BeB⁷⁺ at a bond length of 0.16: a two-sided bound from Temple's inequality, with a James–Coolidge function

Electrons 1 and 2 move around two fixed nuclei on the z axis: A, of charge 5, at z = −0.08, and B, of charge 4, at z = 0.08. The boron nucleus is A, not B. Electron 1's distances from them are a₁ and b₁, electron 2's are a₂ and b₂, u is the distance between the electrons, and ∇ acts on the coordinates of both. E is the ground-state energy. In atomic units, without the constant Coulomb energy between A and B,
  H = −∇²/2 + V, with V = −5/a₁ − 5/a₂ − 4/b₁ − 4/b₂ + 1/u.
The task is to bound E from both sides, without a basis set. Proved bounds are rounded outwards at each step, starting from unrounded values, and the window comes from the printed bounds.

Use the prolate spheroidal coordinates λ₁ = (a₁ + b₁)/0.16 and μ₁ = (a₁ − b₁)/0.16, let p₁ = λ₁² − μ₁², and likewise for electron 2, so that V = 1/u − 225λ₁/(2p₁) − 225λ₂/(2p₂) + 25μ₁/(2p₁) + 25μ₂/(2p₂). The ground state is unique and positive, so it is a function of λ₁, μ₁, λ₂, μ₂ and u that is symmetric in 1 and 2. With Δ = ∇²,
  |∇λ₁|² = 625(λ₁² − 1)/(4p₁), |∇μ₁|² = 625(1 − μ₁²)/(4p₁), |∇u|² = 2, Δλ₁ = 625λ₁/(2p₁), Δμ₁ = −625μ₁/(2p₁), Δu = 4/u,
  ∇λ₁·∇u = (λ₁(p₁ − λ₂² − μ₂² + 156.25u²) + 2λ₂μ₁μ₂)/(2up₁),
  ∇μ₁·∇u = −(μ₁(−p₁ − λ₂² − μ₂² + 156.25u²) + 2λ₁λ₂μ₂)/(2up₁),
and likewise with 1 and 2 exchanged. The other products of gradients are 0.

Let E₁ be the next level among states of this form. On these states (H − E)(H − E₁) ≥ 0, as no level lies between. For a trial state with mean ⟨H⟩ < E₁ and variance σ² = ⟨H²⟩ − ⟨H⟩², that gives
  ⟨H⟩ − σ²/(E₁ − ⟨H⟩) ≤ E ≤ ⟨H⟩ (Temple's inequality).
E₁ may be replaced by a proved lower bound that is still above ⟨H⟩, but not by a variational estimate, which is too high. So first bound E₁ from below.

Leaving out the repulsion can only lower each level, and leaves sums of two orbital energies. The two orbitals have opposite angular momenta about the axis, and a larger angular momentum costs more. The lowest such state of this form is 1σ², and every other is at least as high as 1σ2σ or 1π².

To bound the orbital energies from below, let T = (k² − ∇²)/2 for one electron, and let −U be its attraction to the nuclei. By the Birman–Schwinger principle, it has as many levels below −k²/2 as kT⁻¹U has eigenvalues above k. For one nucleus of charge Z, that operator's eigenvalues are Z/n, and its eigenfunctions are the Sturmians of shell n, which are hydrogen-like orbitals that all have the exponent k. Keep the shells n ≤ N on each nucleus, and raise its other eigenvalues to Z/(N + 1). The result is the constant 9/(N + 1) plus an operator of finite rank, whose eigenvalues come from the Sturmians' overlaps, such as (1 + kR) exp(−kR) for two 1s Sturmians a distance R apart. Solving for k, separately for each parity in x and y, gives these lower bounds:
  orbital | N = 1 | N = 2 | N = 3
  1σ | −33.37 | −32.76 | −32.62
  2σ | −12.08 | −11.00 | −10.89
  1π | −10.13 | −9.88 | −9.85
Those for N = 3 were verified in interval arithmetic. They give −43.51 for 1σ2σ and −19.70 for 1π², which proves E₁ ≥ −43.51.

Now take ψ = P exp(−S), with P a polynomial and S = α(λ₁ + λ₂) + β(μ₁ + μ₂). Then
  Hψ = (WP + ∇S·∇P − ΔP/2) exp(−S), with W = V + ΔS/2 − |∇S|²/2.
If every term of P has a factor 1 + u/2 or u², the pole 1/u cancels. The variance is the mean square of Hψ/ψ − ⟨H⟩, the deviation of the local energy. The tables of regions show where that is large, but do not steer the search. Each round screens the unused terms in a fixed list of 46, with rough integrals and exponents. It shortlists the three that look best and, at random, up to three that look poorer, optimizes these more accurately, and keeps whichever gives the least σ². From round 4 on, it also keeps the runner-up, not counting near-ties, if that cuts σ² by a further 12% or so. For each state that is kept, P is optimized again after S is rounded. These rounds are only computed, and the last state is then treated rigorously.

Start with S = 0.62(λ₁ + λ₂) + 0.1(μ₁ + μ₂) and P = 1 + u/2.
Then ⟨H⟩ ≈ −60.52 and σ² ≈ 39. Temple's correction is about 39/17 ≈ 2.3.

Round 1. Of five regions, which may overlap, these have the largest shares of the variance:
  region | probability | share of σ² | mean deviation there
  u < 0.2 | 24% | 44% | within ±0.5
  an electron within 0.05 of a nucleus | 8% | 52% | −7
  μ₁μ₂ > 0.4 | 10% | 22% | −6
With the parameters that minimize σ² for each shortlisted term:
  term | its coefficient | ⟨H⟩ | σ²
  u²(μ₁³ + μ₂³) | no gain (meaning under about 1%)
  (1 + u/2)(λ₁μ₁² + λ₂μ₂²) | 0.053 | −60.56 | 10.6
  (1 + u/2)(λ₁μ₂² + λ₂μ₁²) | 0.018 | −60.60 | 10.9
  (1 + u/2)(μ₁ + μ₂) | no gain
  (1 + u/2)(μ₁² + μ₂²) | 0.067 | −60.61 | 3.03
Keep (1 + u/2)(μ₁² + μ₂²). Rounded, S = 0.604(λ₁ + λ₂) + 0.082(μ₁ + μ₂) and P = (1 + u/2)(1 + 0.07(μ₁² + μ₂²)).
Then ⟨H⟩ ≈ −60.61 and σ² ≈ 3.1. Temple's correction is about 3.1/17 ≈ 0.18.

Round 2. Of five regions, which may overlap, these have the largest shares of the variance:
  region | probability | share of σ² | mean deviation there
  u < 0.2 | 22% | 44% | −1.6
  an electron within 0.05 of a nucleus | 8% | 18% | 0.9
  an electron over 0.3 from both nuclei | 30% | 33% | 0.8
With the parameters that minimize σ² for each shortlisted term:
  term | its coefficient | ⟨H⟩ | σ²
  u³ | −0.44 | −60.638 | 1.94
  (1 + u/2)(μ₁ + μ₂) | no gain
  μ₁μ₂(1 + u/2) | 0.0087 | −60.616 | 2.94
  u²(λ₁ + λ₂) | −0.037 | −60.638 | 1.85
  u³(λ₁μ₂ + λ₂μ₁) | no gain
  u² | −0.45 | −60.647 | 0.948
Keep u². Rounded, S = 0.595(λ₁ + λ₂) + 0.083(μ₁ + μ₂) and P = (1 + u/2)(1 + 0.07(μ₁² + μ₂²)) − 0.45u².
Then ⟨H⟩ ≈ −60.646 and σ² ≈ 0.95. Temple's correction is about 0.95/17 ≈ 0.056.

Round 3. Of five regions, which may overlap, these have the largest shares of the variance:
  region | probability | share of σ² | mean deviation there
  u < 0.2 | 23% | 39% | −0.5
  an electron within 0.05 of a nucleus | 8% | 29% | 0.4
  an electron over 0.3 from both nuclei | 29% | 35% | 0.3
With the parameters that minimize σ² for each shortlisted term:
  term | its coefficient | ⟨H⟩ | σ²
  u⁴ | 0.17 | −60.647 | 0.863
  u²(λ₁μ₂² + λ₂μ₁²) | −0.0032 | −60.647 | 0.923
  (1 + u/2)(λ₁² + λ₂²) | −0.0010 | −60.647 | 0.878
  (1 + u/2)(λ₁μ₂² + λ₂μ₁²) | −0.0011 | −60.646 | 0.928
  u³ | 0.27 | −60.647 | 0.830
Keep u³. Rounded, S = 0.594(λ₁ + λ₂) + 0.082(μ₁ + μ₂) and P = (1 + u/2)(1 + 0.07(μ₁² + μ₂²)) − 0.6u² + 0.27u³.
Then ⟨H⟩ ≈ −60.646 and σ² ≈ 0.85. Temple's correction is about 0.85/17 ≈ 0.050.

Round 4. Of five regions, which may overlap, these have the largest shares of the variance:
  region | probability | share of σ² | mean deviation there
  u < 0.2 | 23% | 35% | −0.3
  an electron within 0.05 of a nucleus | 8% | 29% | 0.3
  an electron over 0.3 from both nuclei | 29% | 37% | 0.4
With the parameters that minimize σ² for each shortlisted term:
  term | its coefficient | ⟨H⟩ | σ²
  (1 + u/2)(λ₁²λ₂ + λ₁λ₂²) | −0.00015 | −60.649 | 0.725
  (1 + u/2)(λ₁³ + λ₂³) | −0.00010 | −60.649 | 0.772
  (1 + u/2)(λ₁² + λ₂²) | −0.0016 | −60.650 | 0.661
  u²(λ₁²μ₁ + λ₂²μ₂) | no gain
Keep (1 + u/2)(λ₁² + λ₂²). Rounded, S = 0.589(λ₁ + λ₂) + 0.083(μ₁ + μ₂) and P = (1 + u/2)(1 + 0.068(μ₁² + μ₂²) − 0.002(λ₁² + λ₂²)) − 0.6u² + 0.4u³.
Then ⟨H⟩ ≈ −60.649 and σ² ≈ 0.68. Temple's correction is about 0.68/17 ≈ 0.040.

Round 5. Of five regions, which may overlap, these have the largest shares of the variance:
  region | probability | share of σ² | mean deviation there
  u < 0.2 | 24% | 33% | within ±0.05
  an electron within 0.05 of a nucleus | 8% | 33% | 0.3
  an electron over 0.3 from both nuclei | 28% | 43% | −0.2
With the parameters that minimize σ² for each shortlisted term:
  term | its coefficient | ⟨H⟩ | σ²
  u⁴(μ₁ + μ₂) | no gain
  u²(λ₁μ₂² + λ₂μ₁²) | −0.0063 | −60.650 | 0.560
  u²(μ₁² + μ₂²) | −0.049 | −60.649 | 0.548
One more, within 2% of the best, is left out of the table.
Keep u²(μ₁² + μ₂²). Rounded, S = 0.587(λ₁ + λ₂) + 0.082(μ₁ + μ₂) and P = (1 + u/2)(1 + 0.071(μ₁² + μ₂²) − 0.002(λ₁² + λ₂²)) − 0.6u² + 0.4u³ − 0.05u²(μ₁² + μ₂²).
Then ⟨H⟩ ≈ −60.649 and σ² ≈ 0.55. Temple's correction is about 0.55/17 ≈ 0.032.

Round 6. With the parameters that minimize σ² for each shortlisted term:
  term | its coefficient | ⟨H⟩ | σ²
  (1 + u/2)(λ₁μ₂² + λ₂μ₁²) | no gain
  λ₁λ₂(1 + u/2) | −0.0012 | −60.650 | 0.513
  u²(λ₁μ₁² + λ₂μ₂²) | no gain
  (1 + u/2)(λ₁μ₁ + λ₂μ₂) | no gain
  (1 + u/2)(λ₁³ + λ₂³) | 0.00032 | −60.651 | 0.409
  (1 + u/2)(λ₁²λ₂ + λ₁λ₂²) | −0.00011 | −60.650 | 0.498
Keep (1 + u/2)(λ₁³ + λ₂³). Rounded, S = 0.581(λ₁ + λ₂) + 0.082(μ₁ + μ₂) and P = (1 + u/2)(1 + 0.07(μ₁² + μ₂²) − 0.0048(λ₁² + λ₂²) + 0.0003(λ₁³ + λ₂³)) − 0.54u² + 0.34u³ − 0.05u²(μ₁² + μ₂²).
Then ⟨H⟩ ≈ −60.651 and σ² ≈ 0.42. Temple's correction is about 0.42/17 ≈ 0.025.

Round 7. Of five regions, which may overlap, these have the largest shares of the variance:
  region | probability | share of σ² | mean deviation there
  u < 0.2 | 24% | 37% | within ±0.05
  an electron within 0.05 of a nucleus | 8% | 28% | within ±0.05
  an electron over 0.3 from both nuclei | 28% | 33% | −0.3
With the parameters that minimize σ² for each shortlisted term:
  term | its coefficient | ⟨H⟩ | σ²
  u⁴ | −0.36 | −60.652 | 0.360
  u²(λ₁μ₁ + λ₂μ₂) | no gain
  u²(λ₁² + λ₂²) | −0.0026 | −60.652 | 0.376
  u³(λ₁ + λ₂) | −0.018 | −60.651 | 0.380
Keep u⁴. Rounded, S = 0.58(λ₁ + λ₂) + 0.082(μ₁ + μ₂) and P = (1 + u/2)(1 + 0.07(μ₁² + μ₂²) − 0.005(λ₁² + λ₂²) + 0.00036(λ₁³ + λ₂³)) − 0.7u² + 0.8u³ − 0.05u²(μ₁² + μ₂²) − 0.36u⁴.
Then ⟨H⟩ ≈ −60.651 and σ² ≈ 0.37. Temple's correction is about 0.37/17 ≈ 0.022.

Round 8. With the parameters that minimize σ² for each shortlisted term:
  term | its coefficient | ⟨H⟩ | σ²
  (1 + u/2)(μ₁³ + μ₂³) | 0.0019 | −60.652 | 0.333
  u²(λ₁μ₁μ₂ + λ₂μ₁μ₂) | no gain
  μ₁μ₂(1 + u/2) | −0.0032 | −60.652 | 0.347
  (1 + u/2)(λ₁μ₂² + λ₂μ₁²) | −0.0012 | −60.652 | 0.347
  (1 + u/2)(λ₁²μ₁ + λ₂²μ₂) | no gain
Keep (1 + u/2)(μ₁³ + μ₂³). Rounded, S = 0.58(λ₁ + λ₂) + 0.085(μ₁ + μ₂) and P = (1 + u/2)(1 + 0.07(μ₁² + μ₂²) − 0.005(λ₁² + λ₂²) + 0.00036(λ₁³ + λ₂³) + 0.002(μ₁³ + μ₂³)) − 0.7u² + 0.8u³ − 0.05u²(μ₁² + μ₂²) − 0.36u⁴.
Then ⟨H⟩ ≈ −60.651 and σ² ≈ 0.34. Temple's correction is about 0.34/17 ≈ 0.020.
In one more round, the best shortlisted term cuts σ² by less than 4%, so stop here.

For the last state kept, Neumann's expansion of 1/u reduces the integrals to one dimension, where they were enclosed in interval arithmetic. One term of (Hψ)² has a factor 1/u², which that expansion can't treat. It is the square of a vector's component along the line between the electrons, and where they are close it was bounded by the whole vector's square, which adds a little to the variance. The result is ⟨H⟩ ≈ −60.65147 and σ² ≤ 0.344. Temple's correction is at most 0.344/17.1 ≤ 0.0202, which proves −60.6717 ≤ E ≤ −60.6514, a window of 0.020.